Heisenberg network of six spins with a mode that reaches two spins

With Pauli matrices X, Y, Z, and no cut-off on the quanta, whose energy is the unit,
H = h + a†a + gV(a + a†), g = 0.5,
h = 0.25(X₁ + X₂ + X₃ + X₄ + X₅ + X₆) + 0.25(X₁X₂ + Y₁Y₂ + Z₁Z₂ + X₁X₆ + Y₁Y₆ + Z₁Z₆ + X₂X₃ + Y₂Y₃ + Z₂Z₃ + X₃X₄ + Y₃Y₄ + Z₃Z₄ + X₃X₅ + Y₃Y₅ + Z₃Z₅ + X₃X₆ + Y₃Y₆ + Z₃Z₆ + X₄X₅ + Y₄Y₅ + Z₄Z₅ + X₅X₆ + Y₅Y₆ + Z₅Z₆),
V = Z₁ + Z₄.
Enclose the lowest energy E.

Bounds are rounded outwards (lower ones down, upper ones up). Gaps come from the printed numbers.

h has the lowest level −2.913. With |A|² = A†A, dropping |a + gV|² leaves h − 0.25V² ≥ −3.403, where
V² = 2 + 2Z₁Z₄.
The bound ignores the commutators
C = [h, V] = −0.5i(Y₁ + Y₄) + 0.5i(X₁Y₂ − Y₁X₂ + X₁Y₆ − Y₁X₆ − X₃Y₄ + Y₃X₄ + X₄Y₅ − Y₄X₅),
D = [V, C] = −X₁ − X₄ − X₁X₂ − Y₁Y₂ − X₁X₆ − Y₁Y₆ − X₃X₄ − Y₃Y₄ − X₄X₅ − Y₄Y₅,
C†C = 2.5 + 0.5(X₂ + X₃ + X₅ + X₆) − 0.5(Z₁Z₂ − Y₁Y₄ + Z₁Z₆ − X₂X₆ − Y₂Y₆ + Z₃Z₄ − X₃X₅ − Y₃Y₅ + Z₄Z₅) − 0.5(X₁Y₂Y₄ − Y₁X₂Y₄ − Y₁X₃Y₄ + Y₁Y₃X₄ + Y₁X₄Y₅ − Y₁Y₄X₅ + X₁Y₄Y₆ − Y₁Y₄X₆) − 0.5(X₁Y₂X₃Y₄ − X₁Y₂Y₃X₄ − Y₁X₂X₃Y₄ + Y₁X₂Y₃X₄ − X₁Y₂X₄Y₅ + X₁Y₂Y₄X₅ + Y₁X₂X₄Y₅ − Y₁X₂Y₄X₅ + X₁X₃Y₄Y₆ − X₁Y₃X₄Y₆ − Y₁X₃Y₄X₆ + Y₁Y₃X₄X₆ − X₁X₄Y₅Y₆ + X₁Y₄X₅Y₆ + Y₁X₄Y₅X₆ − Y₁Y₄X₅X₆).

Eigenstates have ⟨[H, Va]⟩ = ⟨(C − V)a − gV²⟩ = 0. Adding cg times this and its adjoint turns the square into |a + g(1 − c)V − gcC|², and leaves h − g²[(1 + c²)V² − c(1 − c)D + c²C†C]. Its lowest level, a lower bound on E for any c, is at least −3.308 at c = 0.1, −3.282 at 0.15, −3.270 at 0.2, −3.272 at 0.25 and −3.288 at 0.3 (near the best of eleven values tried, 20 ms in all). For c = 0.2 the operator is
h − 0.26V² + 0.04D − 0.01C†C = −0.545 + 0.21(X₁ + X₄) + 0.245(X₂ + X₃ + X₅ + X₆) + 0.21(X₁X₂ + Y₁Y₂ + X₁X₆ + Y₁Y₆ + X₃X₄ + Y₃Y₄ + X₄X₅ + Y₄Y₅) + 0.255(Z₁Z₂ + Z₁Z₆ + Z₃Z₄ + Z₄Z₅) − 0.005(Y₁Y₄ + X₂X₆ + Y₂Y₆) − 0.52Z₁Z₄ + 0.25(X₂X₃ + Y₂Y₃ + Z₂Z₃ + Z₃Z₅ + X₃X₆ + Y₃Y₆ + Z₃Z₆ + X₅X₆ + Y₅Y₆ + Z₅Z₆) + 0.245(X₃X₅ + Y₃Y₅) + 0.005(X₁Y₂Y₄ − Y₁X₂Y₄ − Y₁X₃Y₄ + Y₁Y₃X₄ + Y₁X₄Y₅ − Y₁Y₄X₅ + X₁Y₄Y₆ − Y₁Y₄X₆) + 0.005(X₁Y₂X₃Y₄ − X₁Y₂Y₃X₄ − Y₁X₂X₃Y₄ + Y₁X₂Y₃X₄ − X₁Y₂X₄Y₅ + X₁Y₂Y₄X₅ + Y₁X₂X₄Y₅ − Y₁X₂Y₄X₅ + X₁X₃Y₄Y₆ − X₁Y₃X₄Y₆ − Y₁X₃Y₄X₆ + Y₁Y₃X₄X₆ − X₁X₄Y₅Y₆ + X₁Y₄X₅Y₆ + Y₁X₄Y₅X₆ − Y₁Y₄X₅X₆).

The adiabatic bound works with the coordinate q = (a + a†)/2 instead. The zero-point energy of an oscillator of frequency κ gives a†a ≥ (1 − κ²)q² − (1 − κ)/2, and what is left can be minimized at each q. The lowest level of h + qV is concave in q, so it lies above its chords, and its slope is at most 2 in size. At q = 0, ±0.2, …, ±1.2 it is at least −2.913, −2.959, −3.101, −3.334, −3.632, −3.968, −4.326. With κ = 0.3 the worst piece is −2.288 − 1.68q + 0.91q² − 0.35, at q ≈ 0.923, so E ≥ −3.414. A finer and wider grid gives −3.411 at κ = 0.3, and a coherent state at q = 0.8 gives E ≤ −2.991.

Ritz gives −3.074 with 1 quantum, −3.132 with 2, −3.1612 with 4 and −3.1631072 with 8. From below, E ≥ x if every 64×64 pivot Fₙ = h + n − x − (n + 1)g²VFₙ₊₁⁻¹V is positive, where a completed square shows Fₙ ≥ n/2 for large n. With that and Ritz at 17 quanta, E is in [−3.1631080, −3.1631079] (90 ms). Relative to the shift from h's level (≈ 0.250) the gaps are 96% (square), 43% (commutator) and 99% (adiabatic).

uncertified means | h | V² | D | C†C
lowest level at c = 0 | −2.80 | 2.42 | 4.97 | 3.58
at c = 0.2 | −2.76 | 2.55 | 4.64 | 3.43
Ritz state, with ⟨a†a⟩ ≈ 0.32 | −2.64 | 2.50 | 4.07 | 4.08

As g varies, with the lower bounds on the left:
g | square | commutator (c) | adiabatic (κ) | E | coherent state
0.125 | −2.937 | −2.929 (0.2) | −2.933 (0.96) | [−2.923, −2.922] | −2.912
0.25 | −3.014 | −2.979 (0.2) | −3.003 (0.82) | [−2.955, −2.954] | −2.912
0.375 | −3.160 | −3.080 (0.25) | −3.125 (0.6) | [−3.022, −3.021] | −2.912
0.5 | −3.403 | −3.270 (0.2) | −3.411 (0.3) | [−3.164, −3.163] | −2.991
0.75 | −4.313 | −4.184 (0.15) | −4.549 (0.1) | [−4.095, −4.094] | −4.076
1 | −5.888 | −5.829 (0.05) | −6.261 (0.05) | [−5.780, −5.779] | −5.774